Sharing the kinetic energy among the terms of the potential −10/r + 0.5r^(3/2) + r⁴ in four dimensions

In the continuum in four dimensions, H = −∇² + V(r) (ħ = 1, mass ½), with V(r) = −10/r + 0.5r^(3/2) + r⁴. Bound the lowest level E for ℓ = 0, ℓ = 2 and ℓ = 4 by splitting H into three one-term problems. Errors, in brackets, are relative to the kinetic energy.

Bounds are rounded outwards (lower ones down, upper ones up), and the scaled levels ε are rounded down. Errors come from the printed numbers.

Give each term a share x of T = −∇². The lowest level of a sum is at least the sum of the lowest levels, which by scaling are 100ε/x for −10/r, 0.5^(4/7) x^(3/7) ε for 0.5r^(3/2) and x^(2/3) ε for r⁴. Each ε is the level for coefficients of unit size. It depends on λ, where the centrifugal term is (λ² − ¼)/r². For −1/r, ε = −1/(1 + 2λ)². Validated node counts bound ε from below in the other cases. The best shares make ⟨T⟩ equal in the pieces' own ground states. Next, λ²/r² can have its own shares y, so that a piece's kinetic part is proportional to x(−d²/dr² − 1/(4r²)) + yλ²/r², and its own λ is λ√(y/x). The best y make the pieces agree on ⟨1/r²⟩ too. Moments are uncertified, as is a piece's slack, which is its energy in the true state minus its lowest level. Errors are measured from the middle of the true level's interval.

For ℓ = 0, λ = 1, and the true level has −10.5522 < E < −10.5521, ⟨T⟩ ≈ 12.4 and ⟨1/r²⟩ ≈ 8.12. With ε = −1/9, 3.49335 and 5.39422, equal shares give −33.33 + 1.47 + 2.59, or E ≥ −29.3 (151%), and ⟨T⟩ ≈ 100, 1.89 and 5.19. Shares 0.9604, 0.013 and 0.0266 give −11.569 + 0.366 + 0.481, or E ≥ −10.73 (1.4%), with ⟨T⟩ ≈ 12.0, 12.1 and 12.0, and ⟨1/r²⟩ ≈ 8.03, 6.20 and 5.55. With both kinds of share:
term | x | y | own λ | ε | level | ⟨1/r²⟩ | share of slack
−10/r | 0.902 | 0.97778 | 1.0412 | −0.105256 | −11.6692 | 8.06 | 23%
0.5r^(3/2) | 0.025 | 0.00752 | 0.54845 | 2.78564 | 0.3858 | 8.06 | 7%
r⁴ | 0.073 | 0.0147 | 0.44874 | 3.64369 | 0.6364 | 8.07 | 70%
This sums to E ≥ −10.647 (0.76%), so y removes 47% of the error. The radial function exp(−½r/b) has ⟨H⟩ ≈ 0.25/b² − 3.33333/b + 4.3619b^(3/2) + 840b⁴. At b = 0.14 that is 12.7551 − 23.8095 + 0.2285 + 0.3227, so E ≤ −10.503 (0.40%). The radial function exp(−½(r/b)^1.1) has ⟨H⟩ ≈ 0.374577/b² − 4.075/b + 3.09713b^(3/2) + 311.442b⁴. At b = 0.173 that is 12.5155 − 23.5549 + 0.2229 + 0.2790, so E ≤ −10.537 (0.12%).

For ℓ = 2, λ = 3, and the true level has 5.0718 < E < 5.0719, ⟨T⟩ ≈ 10.7 and ⟨1/r²⟩ ≈ 0.914. With ε = −1/49, 6.4089 and 12.8431, equal shares give −6.12 + 2.69 + 6.17, or E ≥ 2.7 (22%), and ⟨T⟩ ≈ 18.4, 3.46 and 12.3. Shares 0.437, 0.0465 and 0.5165 give −4.670 + 1.158 + 8.268, or E ≥ 4.75 (3.0%), with ⟨T⟩ ≈ 10.7, 10.7 and 10.7, and ⟨1/r²⟩ ≈ 1.02, 0.903 and 0.848. With both kinds of share:
term | x | y | own λ | ε | level | ⟨1/r²⟩
−10/r | 0.16 | 0.5069 | 5.3398 | −0.00733076 | −4.5817 | 0.918
0.5r^(3/2) | 0.05 | 0.0451 | 2.8492 | 6.19807 | 1.1552 | 0.917
r⁴ | 0.79 | 0.448 | 2.2592 | 9.90907 | 8.4681 | 0.918
This sums to E ≥ 5.041 (0.29%), so y removes 90% of the error. The radial function r² exp(−½(r/b)^1.9) has ⟨H⟩ ≈ 3.50303/b² − 5.20642/b + 1.52582b^(3/2) + 26.3842b⁴. At b = 0.572 that is 10.7066 − 9.1021 + 0.6601 + 2.8244, so E ≤ 5.089 (0.16%).

For ℓ = 4, λ = 5, and the true level has 15.66615 < E < 15.66616, ⟨T⟩ ≈ 16.0 and ⟨1/r²⟩ ≈ 0.527. With ε = −1/121, 9.1124 and 21.59, equal shares give −2.48 + 3.83 + 10.38, or E ≥ 11.7 (25%), and ⟨T⟩ ≈ 7.44, 4.92 and 20.8. Shares 0.227, 0.0425 and 0.7305 give −3.641 + 1.584 + 17.512, or E ≥ 15.45 (1.4%), with ⟨T⟩ ≈ 16.0, 16.0 and 16.0, and ⟨1/r²⟩ ≈ 0.583, 0.538 and 0.515. With both kinds of share:
term | x | y | own λ | ε | level | ⟨1/r²⟩
−10/r | 0.058 | 0.257 | 10.525 | −0.00205676 | −3.54614 | 0.527
0.5r^(3/2) | 0.035 | 0.0442 | 5.6188 | 9.92055 | 1.58689 | 0.527
r⁴ | 0.907 | 0.6988 | 4.3888 | 18.8008 | 17.61629 | 0.528
This sums to E ≥ 15.6570 (0.057%), so y removes 96% of the error. The radial function r⁴ exp(−½(r/b)^2.2) has ⟨H⟩ ≈ 7.768373/b² − 4.93252/b + 1.55874b^(3/2) + 24.80026b⁴. At b = 0.698 that is 15.94481 − 7.06665 + 0.90899 + 5.88678, so E ≤ 15.6740 (0.049%).